Building the Kantorovich potential of four electrons on 9 sites of a honeycomb lattice

A finite lattice model has four electrons, at most one per site. Along two unit vectors at 60°, the sites are A (1,0), B (4,0), C (0,1), D (2,1), E (3,1), F (0,2), G (1,2), H (1,3), J (0,4):

   A     B
  C   D E
   F G
      H
     J

The Coulomb pair energy 120/r is rounded to w = 120, 69, 60, 45, 40, 35, 33, 30 at squared distances r² = 1, 3, 4, 7, 9, 12, 13, 16. The mean occupations are ρ = A 0.4, B 0.1, C 0.9, D 0.4, E 0.2, F 0.6, G 0.9, H 0.3, J 0.2. A plan is a mixture of configurations (lists of occupied sites) with these means, and V is the least mean repulsion of any plan. No quantum state with these occupations has less.

The pair energies are
   B   C  D   E   F   G   H   J
A 40 120 69  45  69  60  40  33
B     33 69 120  35  45  40  30
C        60  40 120  69  45  40
D           120  69 120  69  45
E                45  69  60  40
F                   120  69  60
G                       120  69
H                           120

Given any potential u on the sites, call a configuration's repulsion minus its sum of u its net energy. If c is the lowest of the 126 net energies, averaging gives V ≥ c + Σ u_i ρ_i. Start from the Hartree potential Σ_{j≠i} w_ij ρ_j, rounded: u = A 263, B 177, C 239, D 292, E 229, F 316, G 274, H 274, J 212. The lowest is ADFH, with c = 385 − 263 − 292 − 316 − 274 = −760, so V ≥ −760 + 1061.4 = 301.4.

If every lowest configuration has at most k electrons in a set S, but ρ(S) > k, raising u on S by δ gains δ(ρ(S) − k), until a fuller configuration ties. Each step scans many sets for an S with a large gain. It lists the configurations that are lowest, then one that ties with them soonest and its present net energy.
1. S = CFG has ρ = 2.4 but gets 1 from ADFH. CDFH has 2 there, at 432 − 239 − 292 − 316 − 274 = −689, so δ = 71. Now u = (263, 177, 310, 292, 229, 387, 345, 274, 212), c = −831, V ≥ 400.8.
2. S = ACDG has ρ = 2.6 but gets 2 from ADFH, CDFH. ADFG has 3 there, at 507 − 263 − 292 − 387 − 345 = −780, so δ = 51. Now u = (314, 177, 361, 343, 229, 387, 396, 274, 212), c = −933, V ≥ 431.4.
3. S = ABCEGHJ has ρ = 3 but gets 2 from ADFG, ADFH, CDFH. AEFG has 3 there, at 408 − 314 − 229 − 387 − 396 = −918, so δ = 15. Now u = (329, 192, 376, 343, 244, 387, 411, 289, 227), c = −963, V ≥ 446.4.
4. S = BGHJ has ρ = 1.5 but gets 1 from ADFG, ADFH, AEFG, CDFH. CDGJ has 2 there, at 403 − 376 − 343 − 411 − 227 = −954, so δ = 9. Now u = (329, 201, 376, 343, 244, 387, 420, 298, 236), c = −972, V ≥ 450.9.
5. S = BCFG has ρ = 2.5 but gets at most 2 from ADFG, ADFH, AEFG, CDFH, CDGJ. ABFG has 3 there, at 369 − 329 − 201 − 387 − 420 = −968, so δ = 4. Now u = (329, 205, 380, 343, 244, 391, 424, 298, 236), c = −980, V ≥ 452.9.
6. S = CEGH has ρ = 2.3 but gets at most 2 from ABFG, ADFG, AEFG, CDFG, CDFH, CDGJ. ACGH has 3 there, at 454 − 329 − 380 − 424 − 298 = −977, so δ = 3. Now u = (329, 205, 383, 343, 247, 391, 427, 301, 236), c = −986, V ≥ 453.8.
7. S = ABCFJ has ρ = 2.2 but gets 2 from ACGH, AEFG, CDFG, CDFH, CDGJ. ACGJ has 3 there, at 391 − 329 − 383 − 427 − 236 = −984, so δ = 2. Now u = (331, 207, 385, 343, 247, 393, 427, 301, 238), c = −990, V ≥ 454.2.
8. S = CE has ρ = 1.1 but gets 1 from ACGH, ACGJ, AEFG, BCFG, CDFG, CDFH, CDGJ. CEFG has 2 there, at 463 − 385 − 247 − 393 − 427 = −989, so δ = 1. Now u = (331, 207, 386, 343, 248, 393, 427, 301, 238), c = −991, V ≥ 454.3.

The lowest configurations can now be mixed into ρ, and such a plan attains the bound:
probability | configuration | repulsion | sum of u
0.2 | ACGH | 120 + 60 + 40 + 69 + 45 + 120 = 454 | 1445
0.2 | CDFG | 60 + 120 + 69 + 69 + 120 + 120 = 558 | 1549
0.1 | ACGJ | 120 + 60 + 33 + 69 + 40 + 69 = 391 | 1382
0.1 | AEFG | 45 + 69 + 60 + 45 + 69 + 120 = 408 | 1399
0.1 | BCFG | 33 + 35 + 45 + 120 + 69 + 120 = 422 | 1413
0.1 | CDFH | 60 + 120 + 45 + 69 + 69 + 69 = 432 | 1423
0.1 | CDGJ | 60 + 69 + 40 + 120 + 45 + 69 = 403 | 1394
0.1 | CEFG | 40 + 120 + 69 + 45 + 69 + 120 = 463 | 1454
Hence V = 0.2·454 + 0.2·558 + 0.1·391 + 0.1·408 + 0.1·422 + 0.1·432 + 0.1·403 + 0.1·463 = 454.3, which is 76.36 below the mean field, Σ_{i<j} w_ij ρ_i ρ_j = 530.66. Relative to that 76.36, the gap was 200% initially, 30% after step 2, 4.5% after step 4, 0.65% after step 6 and 0.13% after step 7.